A sum of squares for free fermions on two fused pentagons

The c are fermion operators, and n = c†c. There are N particles. Enclose the lowest eigenvalue E₀ of
  (a) H = 4n₁ + n₃ + 4n₅ + n₇ − (c†₁c₂ + 3c†₁c₅ + c†₁c₈ + 3c†₂c₃ + 3c†₃c₄ + c†₄c₅ + c†₅c₆ + 3c†₆c₇ + 3c†₇c₈ + h.c.); N = 5
  (b) H = −n₁ − 4n₃ − n₅ − 4n₇ − (c†₁c₂ + c†₁c₅ + c†₁c₈ + c†₂c₃ + c†₃c₄ + c†₄c₅ + c†₅c₆ + c†₆c₇ + c†₇c₈ + h.c.); N = 3

Bounds are rounded outwards (lower ones down, upper ones up). Unless stated otherwise, percentages come from the rounded numbers as printed.

(a) The aim is to write the energy as a constant plus squares A†A, whose means cannot be negative. H is unchanged by complex conjugation and the site permutations (1 5)(2 4)(6 8) and (2 8)(3 7)(4 6). Average the ground state over the group that these generate, and write ≃ between operators that then have equal means. Then H ≃ 8n₁ + 2n₃ − 8c†₁c₂ − 6c†₁c₅ − 24c†₂c₃. Take
  A₁ = 4c₁ − 6c₅ + 5c₆ − 6c₇ + 2c₈
    A₁†A₁ = 16n₁ + 36n₅ + 25n₆ + 36n₇ + 4n₈ − (24c†₁c₅ − 20c†₁c₆ + 24c†₁c₇ − 8c†₁c₈ + 30c†₅c₆ − 36c†₅c₇ + 12c†₅c₈ + 30c†₆c₇ − 10c†₆c₈ + 12c†₇c₈ + h.c.) ≃ 52n₁ + 29n₂ + 36n₃ − 44c†₁c₂ + 24c†₁c₃ + 16c†₁c₄ − 48c†₁c₅ − 84c†₂c₃ + 20c†₂c₄
  A₂ = c†₁ + 2c†₂ + 9c†₃ + 12c†₄ + 2c†₅
    A₂†A₂ = 234 − n₁ − 4n₂ − 81n₃ − 144n₄ − 4n₅ − (2c†₁c₂ + 9c†₁c₃ + 12c†₁c₄ + 2c†₁c₅ + 18c†₂c₃ + 24c†₂c₄ + 4c†₂c₅ + 108c†₃c₄ + 18c†₃c₅ + 24c†₄c₅ + h.c.) ≃ 234 − 5n₁ − 148n₂ − 81n₃ − 52c†₁c₂ − 54c†₁c₃ − 32c†₁c₄ − 4c†₁c₅ − 252c†₂c₃ − 48c†₂c₄
  (Σn − 5) ≃ −5 + 2n₁ + 4n₂ + 2n₃, whose mean is 0
Let W = 2A₁†A₁ + A₂†A₂ + 23(Σn − 5), and compare it with the energy term by term:
operator | coefficient in W | in 18H
c†₁c₂ | 2·(−44) − 52 = −140 | −144
c†₁c₅ | 2·(−48) − 4 = −100 | −108
c†₂c₃ | 2·(−84) − 252 = −420 | −432
n₁ | 2·52 − 5 + 23·2 = 145 | 144
n₃ | 2·36 − 81 + 23·2 = 37 | 36
c†₁c₄ | 2·16 − 32 = 0 | 0
c†₁c₃ | 2·24 − 54 = −6 | 0
n₂ | 2·29 − 148 + 23·4 = 2 | 0
c†₂c₄ | 2·20 − 48 = −8 | 0
1 | 234 + 23·(−5) = 119 | 0
So 18H ≃ W − 119 − n₁ − 2n₂ − n₃ − 4c†₁c₂ + 6c†₁c₃ − 8c†₁c₅ − 12c†₂c₃ + 8c†₂c₄. As ⟨W⟩ ≥ 0 and products of n's have means in [0, 1] and the other terms in [−½, ½], E₀ ≥ (−119 − 1 − 2 − 1 − 2 − 3 − 4 − 6 − 4)/18 = −71/9 ≥ −7.8889.

For an upper bound, take the product (unnormalized; a ket lists its sites' occupations, and its own creation operators stand in the order of those sites):
  |11100⟩ + |11010⟩ + |11001⟩ + 4|10110⟩ + 6|10101⟩ + 4|10011⟩ + 4|01110⟩ + 6|01101⟩ + 4|01011⟩ + 2|00111⟩ on sites 1, 5, 6, 7 and 8, with ⟨c†₁c₅⟩ = 68/143, ⟨c†₁c₈⟩ = ⟨c†₅c₆⟩ = 18/143, ⟨c†₆c₇⟩ = ⟨c†₇c₈⟩ = 49/143, ⟨n₁⟩ = ⟨n₅⟩ = 71/143, ⟨n₇⟩ = 69/143
  2|110⟩ + 3|101⟩ + 2|011⟩ on sites 2, 3 and 4, with ⟨c†₂c₃⟩ = ⟨c†₃c₄⟩ = 6/17, ⟨n₃⟩ = 8/17
The blocks are created one after another. Between two of them, hopping has mean 0, and densities are independent. This gives −6·(68/143) − 4·(18/143) − 12·(6/17) − 12·(49/143) = −28452/2431 from the hopping and 8·(71/143) + 8/17 + 69/143 = 921/187 from the site terms. So ⟨H⟩ ≤ −6.7786.

Hence −7.8889 ≤ E₀ ≤ −6.7786, a gap of 9.5% of the energy that the trial state gains by hopping (11.704). Numerically (uncertified) E₀ ≈ −7.0469, so the lower bound has 76% of the slack. Of the unrounded lower bound's slack in the ground state, in shares rounded to add up, the squares in turn hold 32%, 1%, and the leftover terms 67%.

(b) Average as before. Then H ≃ −2n₁ − 8n₃ − 8c†₁c₂ − 2c†₁c₅ − 8c†₂c₃. Take
  A₁ = c₁ − c₅
    A₁†A₁ = n₁ + n₅ − (c†₁c₅ + h.c.) ≃ 2n₁ − 2c†₁c₅
  A₂ = c₁ + c₂ − 5c₃ + 27c₄ − 10c₅
    A₂†A₂ = n₁ + n₂ + 25n₃ + 729n₄ + 100n₅ + (c†₁c₂ − 5c†₁c₃ + 27c†₁c₄ − 10c†₁c₅ − 5c†₂c₃ + 27c†₂c₄ − 10c†₂c₅ − 135c†₃c₄ + 50c†₃c₅ − 270c†₄c₅ + h.c.) ≃ 101n₁ + 730n₂ + 25n₃ − 538c†₁c₂ + 90c†₁c₃ + 34c†₁c₄ − 20c†₁c₅ − 280c†₂c₃ + 54c†₂c₄
  A₃ = c†₁ + c†₅ + 3c†₆ + 8c†₇ + 3c†₈
    A₃†A₃ = 84 − n₁ − n₅ − 9n₆ − 64n₇ − 9n₈ − (c†₁c₅ + 3c†₁c₆ + 8c†₁c₇ + 3c†₁c₈ + 3c†₅c₆ + 8c†₅c₇ + 3c†₅c₈ + 24c†₆c₇ + 9c†₆c₈ + 24c†₇c₈ + h.c.) ≃ 84 − 2n₁ − 18n₂ − 64n₃ − 12c†₁c₂ − 32c†₁c₃ − 12c†₁c₄ − 2c†₁c₅ − 96c†₂c₃ − 18c†₂c₄
  (Σn − 3) ≃ −3 + 2n₁ + 4n₂ + 2n₃, whose mean is 0
Let W = 59A₁†A₁ + A₂†A₂ + 3A₃†A₃ − 178(Σn − 3):
operator | in W | in 72H
c†₁c₂ | −538 + 3·(−12) = −574 | −576
c†₁c₅ | 59·(−2) − 20 + 3·(−2) = −144 | −144
c†₂c₃ | −280 + 3·(−96) = −568 | −576
n₁ | 59·2 + 101 + 3·(−2) − 178·2 = −143 | −144
n₃ | 25 + 3·(−64) − 178·2 = −523 | −576
c†₁c₃ | 90 + 3·(−32) = −6 | 0
c†₁c₄ | 34 + 3·(−12) = −2 | 0
n₂ | 730 + 3·(−18) − 178·4 = −36 | 0
c†₂c₄ | 54 + 3·(−18) = 0 | 0
1 | 3·84 − 178·(−3) = 786 | 0
So 72H ≃ W − 786 − n₁ + 36n₂ − 53n₃ − 2c†₁c₂ + 6c†₁c₃ + 2c†₁c₄ − 8c†₂c₃. Thus E₀ ≥ (−786 − 1 − 53 − 1 − 3 − 1 − 4)/72 = −283/24 ≥ −11.7917.

For an upper bound, fill the orthogonal orbitals (1, 0, −1, 0, 1, 1, 3, 1), (1, 0, −1, 0, 1, 0, −1, 0) and (1, 1, 2, 1, 1, 0, 0, 0). Then γᵢⱼ = ⟨c†ᵢcⱼ⟩ is the sum of vᵢvⱼ/|v|² over the orbitals v, so γ₁₁ = γ₅₅ = γ₁₅ = 25/56, γ₂₂ = γ₄₄ = γ₁₂ = γ₄₅ = 1/8, γ₃₃ = 23/28, γ₆₆ = γ₈₈ = γ₁₈ = γ₅₆ = 1/14, γ₇₇ = 25/28, γ₂₃ = γ₃₄ = 1/4, γ₆₇ = γ₇₈ = 3/14. This gives −4·(1/8) − 2·(25/56) − 4·(1/14) − 4·(1/4) − 4·(3/14) = −99/28 from the hopping and −2·(25/56) − 4·(23/28) − 4·(25/28) = −31/4 from the site terms. So ⟨H⟩ = −79/7 ≤ −11.2857.

Hence −11.7917 ≤ E₀ ≤ −11.2857, a gap of 14% of the energy that the trial state gains by hopping (3.536). Numerically E₀ ≈ −11.5009, so the lower bound has 57% of the slack. The squares hold 0%, 4%, 25%, and the leftover terms 71%.